Blume–Emery–Griffiths model on the diamond lattice, with J₁, J₂, J₄, K₁, h and D

The infinite diamond lattice has sites (0,0,0), (1,1,1), repeated with periods (2,2,0), (2,0,2) and (0,2,2), with metric R² = x² + y² + z². Each site has a spin S = 0 or ±1, and H = Σ J SᵢSⱼ + Σ K Sᵢ²Sⱼ² + Σ D Sᵢ² − Σ h Sᵢ, counting each pair once, with couplings labelled by symmetry class.

class | R² | example | pairs per site
1 | 3 | (0,0,0) to (1,1,1) | 2
2 | 8 | (0,0,0) to (2,2,0) | 6
4 | 16 | (0,0,0) to (4,0,0) | 3

Bound the ground-state energy per site, E₀, for (J₁, J₂, J₄, K₁, h, D) = (5, 3, 3, −3, 61, 3), (5, 4, 3, 4, 27, 20) and (5, 2, −1, 2, 7, 1).

With spatial averages M = ⟨S⟩, Q = ⟨S²⟩, C = ⟨SᵢSⱼ⟩ and X = ⟨Sᵢ²Sⱼ²⟩, the energy per site is E = 2J₁C₁ + 6J₂C₂ + 3J₄C₄ + 2K₁X₁ − hM + DQ. An inequality that holds in every state of a small cluster can be averaged over all the cluster's symmetry images. That makes it a linear constraint on these moments in any configuration, periodic or not. Below, a, b, c, … are the values on a cluster's sites, in order, and brackets give the classes of their pairs. Each step adds a constraint that the last optimum violates, and minimizes E again. The steps were picked from a wider search, with the final certificate known.

For (5, 3, 3, −3, 61, 3), E = −61M + 3Q + 10C₁ + 18C₂ + 9C₄ − 6X₁. Term by term, E ≥ −104 at the moments (M, Q, C₁, C₂, C₄, X₁) = (1, 0, −1, −1, −1, 1).
On the site a (0,0,0), the integer N = a has ⟨N⟩ = M and ⟨N²⟩ = Q, so N(N−1) ≥ 0 gives L₁ = −M + Q ≥ 0. It was −1 at the last optimum; now linear programming gives E ≥ −101 at (1, 1, −1, −1, −1, 1).
On (0,0,0), (2,2,0) [in class 2], −a − b + ab ≥ −1 in all 3² states, so L₂ = 1 − 2M + C₂ ≥ 0. It was −2; now E ≥ −65 at (1, 1, −1, 1, −1, 1).
On (0,0,0), (4,0,0) [in class 4], −a − b + ab ≥ −1 in all 3² states, so L₃ = 1 − 2M + C₄ ≥ 0. It was −2; now E ≥ −47 at (1, 1, −1, 1, 1, 1).
On (0,0,0), (1,1,1) [in class 1], −a − b + a² + b² + ab − a²b² ≥ 0 in all 3² states, so L₄ = −2M + 2Q + C₁ − X₁ ≥ 0. It was −2; now E ≥ −40 at (0, 1, −1, −1, −1, 1).
On the regular octahedron a (2,0,−2), b (2,−2,0), c (0,0,0), d (4,0,0), e (2,2,0), f (2,0,2) [ab, ac, ad, ae, bc, bd, bf, ce, cf, de, df, ef in class 2; af, be, cd in 4], N = a+b+c+d+e+f has ⟨N⟩ = 6M and ⟨N²⟩ = 6Q + 24C₂ + 6C₄, so (N−3)(N−4) ≥ 0 gives L₅ = 2 − 7M + Q + 4C₂ + C₄ ≥ 0. It was −2; now E ≥ −106/3 at (2/3, 1, −2/3, 1/3, 1/3, 0).
On the sites of L₄, −a² − b² + a²b² ≥ −1 in all 3² states, so L₆ = 1 − 2Q + X₁ ≥ 0. It was −1; now E ≥ −94/3 at (2/3, 1, 1/3, 1/3, 1/3, 1).
The certificate is E + 94/3 = (2/3)L₂ + (14/3)L₃ + 10L₄ + (13/3)L₅ + 4L₆ + (40/3)(1 − Q), in which no term is negative. From above, a search of periodic cells suggests S = −1 where 3x + 5y − z ≡ 0, 11 mod 24; otherwise S = +1 (12-site cell). Per cell SᵢSⱼ sums to 8 over 24, 24 over 72 and 12 over 36 pairs, which matches the optimum, so E₀ = −94/3.
Relative to the ordering energy (a uniformly random configuration’s energy minus this one’s), −2/3 + 94/3 = 92/3, the gap went 237%, 227%, 110%, 51%, 28%, 13%, 0, and dropping one constraint reopens it to 0.54% (L₂), 25% (L₃), 51% (L₄), 28% (L₅) or 13% (L₆). For general couplings the multipliers are (4h − 16J₁ − 30J₂ − 24J₄)/3 on L₂, (3J₄ + h − 4J₁ − 12J₂)/3 on L₃, 2J₁ on L₄, (4J₁ + 12J₂ + 6J₄ − h)/3 on L₅, 2J₁ + 2K₁ on L₆ and (4J₁ + 12J₂ + 6J₄ − 12K₁ − h − 3D)/3 on (1 − Q). Varying h alone, the proof holds for 121/2 ≤ h ≤ 74. Above 74 the structure is beaten by S = +1 everywhere, with moments (1, 1, 1, 1, 1, 1).

For (5, 4, 3, 4, 27, 20), E = −27M + 20Q + 10C₁ + 24C₂ + 9C₄ + 8X₁. With L₁ to L₆, E ≥ −361/12 at (−5/12, 1/12, −1, −1, −1, 0).
On the sites of L₂, (a+b)(a+b−1) ≥ 0 gives L₇ = −M + Q + C₂ ≥ 0. It was −1/2; now E ≥ −41/2 at (−1/6, 1/2, −1, −2/3, −1, 0).
On the sites of L₃, (a+b)(a+b−1) ≥ 0 gives L₈ = −M + Q + C₄ ≥ 0. It was −1/3; now E ≥ −39/2 at (−1/2, 1/2, −1, −1, −1, 0).
On the sites of L₄, ab + a²b² ≥ 0 in all 3² states, so L₉ = C₁ + X₁ ≥ 0. It was −1; now E ≥ −38/3 at (−1/3, 2/3, −1, −1, −1, 1).
On (2,−2,0), (0,0,0), (2,0,2) [all pairs in class 2], (a+b+c)(a+b+c−1) ≥ 0 gives L₁₀ = −M + Q + 2C₂ ≥ 0. It was −1; now E ≥ −3 at (0, 1, −1, −1/2, −1, 1).
On the sites of L₅, N = a+b+c+d+e+f has ⟨N⟩ = 6M and ⟨N²⟩ = 6Q + 24C₂ + 6C₄, so (N−1)(N−2) ≥ 0 gives L₁₁ = 1 − 9M + 3Q + 12C₂ + 3C₄ ≥ 0. It was −5; now E ≥ −7/6 at (1/6, 1/6, 0, 0, 0, 0).
The certificate is E + 7/6 = 4L₁ + L₄ + (11/2)L₈ + 9L₉ + 5L₁₀ + (7/6)L₁₁. Take S = +1 where 3x + 5y − z ≡ 0, 19 mod 24; otherwise S = 0 (12-site cell). Per cell SᵢSⱼ sums to 0 over 24, 0 over 72 and 0 over 36 pairs, which matches the optimum, so E₀ = −7/6.
Relative to the ordering energy, 152/9 + 7/6 = 325/18, the gap went 160%, 107%, 102%, 64%, 10%, 0, and dropping one constraint reopens it to 11% (L₄), 21% (L₈), 39% (L₉), 0.92% (L₁₀) or 10% (L₁₁). Dropping just L₁ costs nothing. The simpler choice of S = +1 where 2x + z ≡ 0 mod 5; otherwise S = 0 (10-site cell) has moments (1/5, 1/5, 0, 0, 1/15, 0), so the certificate's nonzero term is L₈ = 1/15, and it lies (11/2)·(1/15) = 11/30 above the lower bound.

For (5, 2, −1, 2, 7, 1), E = −7M + Q + 10C₁ + 12C₂ − 3C₄ + 4X₁. With L₁ to L₁₁, E ≥ −14 at (0, 1, −1, −1/2, 1, 1).
On the centred tetrahedron a (0,0,0), b (2,2,0), c (1,1,1), d (2,0,2), e (0,2,2) [ac, bc, cd, ce in 1; ab, ad, ae, bd, be, de in 2], N = a+b+c+d+e has ⟨N⟩ = 5M and ⟨N²⟩ = 5Q + 8C₁ + 12C₂, so N(N−1) ≥ 0 gives L₁₂ = −5M + 5Q + 8C₁ + 12C₂ ≥ 0. It was −9; now E ≥ −6 at (1/2, 1/2, 0, 0, 1, 0).
On a (1,−1,−1), b (−1,1,−1), c (0,0,0), d (2,2,0), e (−1,−1,1), f (1,1,1), g (2,0,2), k (0,2,2), add these lines, whose means follow the arrows:
  −2(a + b + d + e + g + k) − 4(c + f) → −20M
  −4(c² + f²) → −8Q
  5cf + 4(ac + bc + ce + df + fg + fk) → 29C₁
  4(ab + ae + be + dg + dk + gk) + 2(af + bf + cd + cg + ck + ef) → 36C₂
  3c²f² + 2(a²c² + b²c² + c²e² + d²f² + f²g² + f²k²) → 15X₁
Over 3⁸ states the least sum is −12, so L₁₃ = 12 − 20M − 8Q + 29C₁ + 36C₂ + 15X₁ ≥ 0. It was −2; now E ≥ −39/7 at (3/7, 3/7, 0, 0, 1, 0).
On a (2,0,−2), b (1,−1,−1), c (3,1,−1), d (2,−2,0), e (0,0,0), f (4,0,0), g (2,2,0), k (3,−1,1), l (1,1,1), m (2,0,2), add:
  −(a + d + e + f + g + m) − 2(b + c + k + l) → −14M
  9(a² + d² + e² + f² + g² + m²) + 2(b² + c² + k² + l²) → 62Q
  4(ab + ac + bd + be + cf + cg + dk + el + fk + gl + km + lm) → 48C₁
  4(bc + bk + bl + ck + cl + kl) + ad + ae + af + ag + de + df + dm + eg + em + fg + fm + gm → 36C₂
  −16(am + dg + ef) → −48C₄
Over 3¹⁰ states the least sum is 0, so L₁₄ = −7M + 31Q + 24C₁ + 18C₂ − 24C₄ ≥ 0. It was −96/7; now E ≥ −5426/1319 at (1185/2638, 2097/2638, −84/1319, −134/1319, 997/1319, 778/1319).
On the sites of L₁₃, add:
  −4(a + b + d + e + g + k) − 7(c + f) → −38M
  −7(c² + f²) → −14Q
  8cf + 5(ac + bc + ce + df + fg + fk) → 38C₁
  6(ab + ae + be + dg + dk + gk) + 4(af + bf + cd + cg + ck + ef) → 60C₂
  4c²f² + 3(a²c² + b²c² + c²e² + d²f² + f²g² + f²k²) → 22X₁
Over 3⁸ states the least sum is −20, so L₁₅ = 10 − 19M − 7Q + 19C₁ + 30C₂ + 11X₁ ≥ 0. It was −2465/1319; now E ≥ −91/24 at (5/18, 17/18, −4/9, 1/54, 17/24, 8/9).
On a cluster of 11 sites, optimized weights (not listed), checked on all 3¹¹ states, give L₁₆ = 5 − 28M + 42Q + 56C₁ + 46C₂ − 29C₄ + 4X₁ ≥ 0. It was −893/216; now E ≥ −39287/10803 at (82/831, 6482/10803, −509/3601, −3716/32409, 16817/32409, 2161/10803).
The certificate is E + 39287/10803 = (5986/10803)L₆ + (140/10803)L₁₂ + (668/10803)L₁₃ + (287/3601)L₁₄ + (2326/10803)L₁₅ + (135/3601)L₁₆. Take S = −1 where z ≡ 0, 3 mod 7; S = 0 for 4, 6; otherwise S = +1 (14-site cell). Per cell SᵢSⱼ sums to −4 over 28, −12 over 84 and 26 over 42 pairs, and the moments are (1/7, 5/7, −1/7, −1/7, 13/21, 3/7), so −39287/10803 ≤ E₀ ≤ −25/7. The gap, (668/10803)·(4/7) + (287/3601)·(2/7) + (135/3601)·(4/21) = 4934/75621, comes from L₁₃ = 4/7, L₁₄ = 2/7 and L₁₆ = 4/21. The search did not close it.
Relative to the ordering energy, 22/9 + 25/7 = 379/63, the gap went 173%, 40%, 33%, 9.0%, 3.7%, 1.1%, and dropping one constraint widens it to 6.3% (L₆), 1.3% (L₁₂), 1.2% (L₁₃), 3.2% (L₁₄), 6.7% (L₁₅) or 3.7% (L₁₆). The simpler choice of S = −1 at (3,3,1), (1,3,3); S = +1 at (0,0,0), (1,1,1), (3,1,3); otherwise S = 0, with periods (4,0,0), (0,4,0), (0,0,4) (8-site cell) has moments (1/8, 5/8, 0, −1/6, 5/8, 1/4), so the certificate's nonzero terms are L₁₂ = 1/2, L₁₃ = 9/4, L₁₄ = 1/2, L₁₅ = 1 and L₁₆ = 71/24, and it lies (140/10803)·(1/2) + (668/10803)·(9/4) + (287/3601)·(1/2) + (2326/10803)·1 + (135/3601)·(71/24) = 44221/86424 above the lower bound.

The searches whose results were kept took 4 s.